Spin conditions in density-matrix bounds: SiNSi⁻, (10e, 8o)

The model geometry, chosen for the triplet, is linear, with these bond lengths in Å: each Si–N 1.66. H is the Coulomb Hamiltonian of 10 electrons in the 8 natural orbitals of a CASSCF/cc-pVDZ solution, averaged equally over ³B₁g and ¹Ag, with 13 inner orbitals (5 ag, 1 b₂g, 1 b₃g, 4 b₁u, 1 b₂u, 1 b₃u) kept full. This finite model is defined by its integrals in double precision, and its lower bounds say nothing about the continuum.

Orbitals (D2h labels; main atomic weights):
1 (b₁u): nonbonding σ; Si 3s 74%, Si 3p 25%
2 (ag): σ*(Si–N); Si 3s 68%, Si 3p 23%
3 (b₂u), 4 (b₃u): π(Si–N); N 2p 66%, Si 3p 33%
5 (b₂g), 6 (b₃g): nonbonding π; Si 3p 98%
7 (b₂u), 8 (b₃u): π*(Si–N); Si 3p 66%, N 2p 34%

The determinant Φ with occupations |22221100⟩ and unpaired spins up lies at −632.2495 hartree. E is H's lowest triplet eigenvalue, in millihartree (mEh) from there, and −E will be called the correlation energy. How much does each way of imposing the spin tighten the lower bound, and can the bounds order the triplet and the singlet of this H?

Energy bounds are rounded outwards (lower ones down, upper ones up). The gaps and percentages that follow come from the printed numbers.

⟨H⟩ is linear in the one- and two-electron density matrices (the moments), so its minimum under conditions that every state obeys is a lower bound, here certified in interval arithmetic. The minimizing moments are called the optimum. With annihilators a, occupations n = a†a and their total N, ⟨B†B⟩ ≥ 0 for any linear combination B of monomials aa (D), a†a† (Q) or a†a (G). For aaa (T1) or a†aa (T2), the three-electron terms cancel in ⟨B†B + BB†⟩ ≥ 0. T2′ is ⟨B†B + CC†⟩ ≥ 0, where C is of type a†aa and B adds single annihilators to it.

Full CI (192 ³B₁g functions) gives a state Ψ with the leading weights |22221100⟩ 0.875, |22121110⟩ 0.023, |22211101⟩ 0.023, |22111111⟩ 0.022, |22021120⟩ 0.015, |22201102⟩ 0.015 and occupations 1.992, 1.989, 1.914, 1.914, 0.998, 0.998, 0.097, 0.097. Ψ proves E ≤ −88.098 and is numerically exact, so a lower bound's gap to that is its own slack. The lowest singlet (¹Ag, led by |22220200⟩ 0.444, |22222000⟩ 0.444) is at most −62.711, the lowest quintet (⁵B₁g, led by |22121110⟩ 0.468, |22211101⟩ 0.468) is at most 96.4 and the lowest septet (⁷B₁g, led by |22111111⟩ 1.00) is at most 293.4.

With only ⟨X(N − 10)⟩ = 0, for X = 1 or a†a, every spin is admitted. ⟨X(S_z − 1)⟩ = 0 admits every S ≥ 1. ⟨S²⟩ = 2 on spin-averaged moments admits mixtures, such as 2/3 singlet and 1/3 quintet (2/3×0 + 1/3×6 = 2). Those trial states give 2/3×(−62.711) + 1/3×96.4 ≈ −9.7, which is above E, so this mixture does no harm. One can also fix ⟨S²⟩ together with any S_z of the triplet. In the top component, S_z = 1, which is Ψ's and has 6 ↑ and 4 ↓ electrons, ⟨S₋S₊⟩ = 2 − 1×2 = 0, so ⟨XS₊⟩ = 0 as well.

Lower bounds on E, with gaps over the correlation energy (– was not run):
imposed | moments | DQG | DQG+T1 | DQG+T1+T2′ | seconds | ⟨S²⟩ at DQG
no spin | 196 | −115.3 (31%) | −106.51 (21%) | −92.20 (4.7%) | 0.3/0.5/2.0 | 1.58
S², averaged | 196 | −113.1 (28%) | −104.16 (18%) | −92.19 (4.6%) | 0.2/0.4/1.7 | 2.00
S_z = 1 alone | 462 | −98.52 (12%) | −94.52 (7.3%) | – | 0.6/1.2 | 2.01
S², S_z = 0 | 462 | −112.1 (27%) | −103.01 (17%) | – | 0.6/1.1 | 2.00
S², S_z = 1, S₊ | 462 | −98.32 (12%) | −94.41 (7.2%) | −89.227 (1.3%) | 0.6/1.3/7.0 | 2.00

The top component closes 59% of the averaged DQG gap.

With S_z = 1 alone, the DQG optimum breaks ⟨XS₊⟩ = 0 for X = a†₆↓a₆↑.
term of XS₊ | Ψ | that optimum
a†₁↑a†₆↓a₆↑a₁↓ | 0.000 | 0.000
a†₂↑a†₆↓a₆↑a₂↓ | 0.000 | 0.000
a†₃↑a†₆↓a₆↑a₃↓ | −0.009 | −0.009
a†₄↑a†₆↓a₆↑a₄↓ | −0.002 | −0.004
a†₅↑a†₆↓a₆↑a₅↓ | 0.007 | 0.010
n₆↓ − n₆↑n₆↓ | 0.014 | 0.022
a†₆↓a†₇↑a₇↓a₆↑ | −0.008 | −0.008
a†₆↓a†₈↑a₈↓a₆↑ | −0.002 | −0.002
sum | 0.000 | 0.009

Even in the top component, the DQG optimum violates T1, for example on orbitals 1 [nonbonding σ] and 5, 6 [nonbonding π]. For B = a₆↓a₅↓a₁↓ (braces are anticommutators), {B†, B} = n₁↓n₅↓n₆↓ + (1−n₁↓)(1−n₅↓)(1−n₆↓) = 1 − n₁↓ − n₅↓ − n₆↓ + n₁↓n₅↓ + n₁↓n₆↓ + n₅↓n₆↓ has the mean 0.002 in Ψ, but −0.006 in that optimum. Alone, this inequality gives E ≥ −98.22, closing 1.0% of the gap.

There too, the DQG optimum violates T2, for example on orbitals 3 [π(Si–N)], 5 [nonbonding π] and 7 [π*(Si–N)]. For B = a†₅↓a₇↓a₃↓, {B†, B} = n₃↓(1−n₅↓)n₇↓ + (1−n₃↓)n₅↓(1−n₇↓) = n₅↓ − n₃↓n₅↓ + n₃↓n₇↓ − n₅↓n₇↓ has the mean 0.005 in Ψ, but −0.004 in that optimum. Alone, this inequality gives E ≥ −98.28, closing 0.4% of the gap.

With averaged moments, the DQG optimum violates T1, for example on orbitals 2 [σ*(Si–N)] and 5, 6 [nonbonding π]. Take B₁ = a₆↓a₆↑a₂↑ and B₂ = a₅↓a₅↑a₂↑.
rounded mean of | averaged Ψ | DQG
{B₁†, B₁} = n₂↑n₆↑n₆↓ + (1−n₂↑)(1−n₆↑)(1−n₆↓) = 1 − n₂↑ − n₆↑ − n₆↓ + n₂↑n₆↑ + n₂↑n₆↓ + n₆↑n₆↓ | 0.006 | 0.002
{B₂†, B₂} = n₂↑n₅↑n₅↓ + (1−n₂↑)(1−n₅↑)(1−n₅↓) | 0.006 | 0.002
{B₁†, B₂} = [n₂↑ + (1−n₂↑)]a†₆↑a†₆↓a₅↓a₅↑ = a†₆↑a†₆↓a₅↓a₅↑ | −0.002 | −0.007
In the last column the cross term's size exceeds the Cauchy–Schwarz limit √(0.002×0.002) = 0.002. For B = B₁ + B₂, ⟨B†B + BB†⟩ = 0.002 + 0.002 − 2×0.007 = −0.010, against 0.008 in the averaged Ψ.

The singlet is bounded with averaged moments and ⟨S²⟩ = 0. With the top component's bounds and the two trial energies, that encloses its height above the triplet.
conditions | singlet ≥ | at least | at most
DQG | −97.9 | −97.9 − (−88.098) = −9.802 | −62.711 − (−98.32) = 35.609
DQG+T1 | −83.6 | −83.6 − (−88.098) = 4.498 | −62.711 − (−94.41) = 31.699
DQG+T1+T2′ | −68.18 | −68.18 − (−88.098) = 19.918 | −62.711 − (−89.227) = 26.516
DQG+T1 proves that the triplet is the lower of the two in these orbitals, and the last rung pins the splitting to a width of 6.598, or 26% of the trial energies' difference.